A local average in the hard-core lattice gas on the square lattice with axial second neighbours

The infinite square lattice with axial second neighbours has a site at each integer (x,y). Bonds join sites that differ by (1,0), (0,1) or (2,0). Each site holds n = 0 or 1 particles. The Boltzmann weight has a factor (1 − nᵢnⱼ) for each bond and (1/2)^nᵢ for each site. Bound ⟨nᵢ⟩ on site (0,0), averaged over the lattice's symmetries, in any periodic Gibbs state.

Bounds are rounded outwards (lower ones down, upper ones up), and the gaps between them come from the printed numbers.

Averaging over lattice symmetries keeps a state Gibbs. In a Gibbs state any finite set of free sites has Boltzmann probabilities given its boundary (the Dobrushin–Lanford–Ruelle equations), but the boundary's distribution is unknown. So any quantity's average lies between its least and greatest conditional mean, and terms that average to zero by symmetry may be added to it first. The tables give these conditional means, with one boundary state for each distinct row of means, and in each ⟨X⟩ is the wanted average. Boundary states that break an exclusion, or leave the free sites no allowed state, cannot occur and are left out.

Let site 0 = (0,0) be free, with the boundary 1 = (1,0), 2 = (−1,0), 3 = (0,1), 4 = (0,−1), 5 = (2,0), 6 = (−2,0). Take X = n₀, Y = (n₁ + n₂ + n₃ + n₄ + n₅ + n₆)/6 and V = (n₁ + n₂)/2. By symmetry ⟨X⟩ = ⟨Y⟩ and ⟨X⟩ = ⟨V⟩.
boundary | odds 0:1 | X | Y | V | X − (2/3)(X − Y) | X − (2/5)(X − V)
000000 | 2:1 | 1/3 | 0 | 0 | 1/9 | 1/5
000001 | 1:0 | 0 | 1/6 | 0 | 1/9 | 0
000011 | 1:0 | 0 | 1/3 | 0 | 0.222 | 0
000111 | 1:0 | 0 | 1/2 | 0 | 0.333 | 0
001111 | 1:0 | 0 | 2/3 | 0 | 0.444 | 0
010000 | 1:0 | 0 | 1/6 | 1/2 | 1/9 | 1/5
010010 | 1:0 | 0 | 1/3 | 1/2 | 0.222 | 1/5
010110 | 1:0 | 0 | 1/2 | 1/2 | 0.333 | 1/5
011110 | 1:0 | 0 | 2/3 | 1/2 | 0.444 | 1/5
X − (2/3)(X − Y) is least at 000000, 000001 and 010000, so ⟨X⟩ ≥ 1/9. X − (2/5)(X − V) is greatest at 000000, 010000 and three other rows, so ⟨X⟩ ≤ 1/5.

Let sites 0 = (0,0) and 1 = (1,0) be free, with the boundary 2 = (−1,0), 3 = (0,1), 4 = (0,−1), 5 = (2,0), 6 = (−2,0), 7 = (1,1), 8 = (1,−1), 9 = (3,0). Take X = (n₀ + n₁)/2, Y = (n₂ + n₃ + n₄ + n₅ + n₆ + n₇ + n₈ + n₉)/8, V = (n₂ + n₅)/2 and W = (n₃ + n₄ + n₇ + n₈)/4. By symmetry ⟨X⟩ = ⟨Y⟩, ⟨X⟩ = ⟨V⟩ and ⟨V⟩ = ⟨W⟩.
boundary | odds 00:01:10 | X | Y | V | W | X − (4/9)(X − Y) − (1/9)(X − V) | X − (8/17)(X − Y) + (3/17)(X − V) + (4/17)(V − W)
00000000 | 2:1:1 | 1/4 | 0 | 0 | 0 | 1/9 | 3/17
00000001 | 2:0:1 | 1/6 | 1/8 | 0 | 0 | 0.130 | 3/17
00000010 | 2:0:1 | 1/6 | 1/8 | 0 | 1/4 | 0.130 | 0.118
00000011 | 2:0:1 | 1/6 | 1/4 | 0 | 1/4 | 0.185 | 3/17
00000110 | 2:0:1 | 1/6 | 1/4 | 0 | 1/2 | 0.185 | 0.118
00000111 | 2:0:1 | 1/6 | 3/8 | 0 | 1/2 | 0.241 | 3/17
00001001 | 1:0:0 | 0 | 1/4 | 0 | 0 | 1/9 | 0.118
00001010 | 1:0:0 | 0 | 1/4 | 0 | 1/4 | 1/9 | 0.059
00001011 | 1:0:0 | 0 | 3/8 | 0 | 1/4 | 0.167 | 0.118
00001110 | 1:0:0 | 0 | 3/8 | 0 | 1/2 | 0.167 | 0.059
00001111 | 1:0:0 | 0 | 1/2 | 0 | 1/2 | 0.222 | 0.118
00010000 | 1:0:0 | 0 | 1/8 | 1/2 | 0 | 1/9 | 0.088
00010010 | 1:0:0 | 0 | 1/4 | 1/2 | 1/4 | 0.167 | 0.088
00010110 | 1:0:0 | 0 | 3/8 | 1/2 | 1/2 | 0.222 | 0.088
00011000 | 1:0:0 | 0 | 1/4 | 1/2 | 0 | 0.167 | 0.147
00011010 | 1:0:0 | 0 | 3/8 | 1/2 | 1/4 | 0.222 | 0.147
00011110 | 1:0:0 | 0 | 1/2 | 1/2 | 1/2 | 0.278 | 0.147
00100100 | 1:0:0 | 0 | 1/4 | 0 | 1/2 | 1/9 | 0
10010000 | 1:0:0 | 0 | 1/4 | 1 | 0 | 0.222 | 3/17
10010010 | 1:0:0 | 0 | 3/8 | 1 | 1/4 | 0.278 | 3/17
10010110 | 1:0:0 | 0 | 1/2 | 1 | 1/2 | 0.333 | 3/17
X − (4/9)(X − Y) − (1/9)(X − V) is least at 00000000, 00001001 and three other rows, so ⟨X⟩ ≥ 1/9. X − (8/17)(X − Y) + (3/17)(X − V) + (4/17)(V − W) is greatest at 00000000, 00000001 and five other rows, so ⟨X⟩ ≤ 3/17.

Using every such identity gives a linear program for the boundary states' probabilities. Each row below adds one set of free sites, which replaces any that it contains. Gaps are relative to |⟨nᵢ⟩|, which is 0.142 at the last row's midpoint.
region added | unknowns | ⟨nᵢ⟩ ≥ | ⟨nᵢ⟩ ≤ | gap | time
each single site | 15 | 0.111 | 0.200 | 63% | 0.01 s
(0,0), (1,0) | 30 | 0.111 | 0.167 | 39% | 0.01 s
(0,0), (2,0) | 74 | 0.111 | 0.154 | 30% | 0.03 s
(0,0), (0,1) | 122 | 0.111 | 0.150 | 27% | 0.06 s
(0,0), (1,0), (2,0) | 99 | 0.111 | 0.150 | 27% | 0.04 s
(0,0), (1,0), (3,0) | 324 | 0.128 | 0.149 | 15% | 0.2 s
(0,0), (1,0), (0,1), (1,1) | 394 | 0.128 | 0.148 | 14% | 0.3 s
(0,0), (1,0), (2,0), (0,1), (1,1) | 897 | 0.135 | 0.148 | 9.2% | 3 s
(0,0), (1,0), (2,0), (0,1), (1,1), (2,1) | 436 | 0.135 | 0.148 | 9.2% | 0.3 s
(2,−1), (0,0), (1,0), (2,0), (3,0), (4,0), (2,1) | 847 | 0.136 | 0.148 | 8.5% | 2 s

In row 8, the range is [0.000, 0.334] from one region and its own symmetries alone, [0.117, 0.155] with identities between single sites and [0.127, 0.150] with some of those between pairs. Using translations as the only lattice symmetry gives [0.133, 0.148]. With the weight (1/2)^(nᵢ) changed to w^(nᵢ), row 8 gives [0.091, 0.095] at w = 1/5, [0.116, 0.123] at w = 1/3, [0.149, 0.166] at w = 2/3 and [0.157, 0.178] at w = 4/5.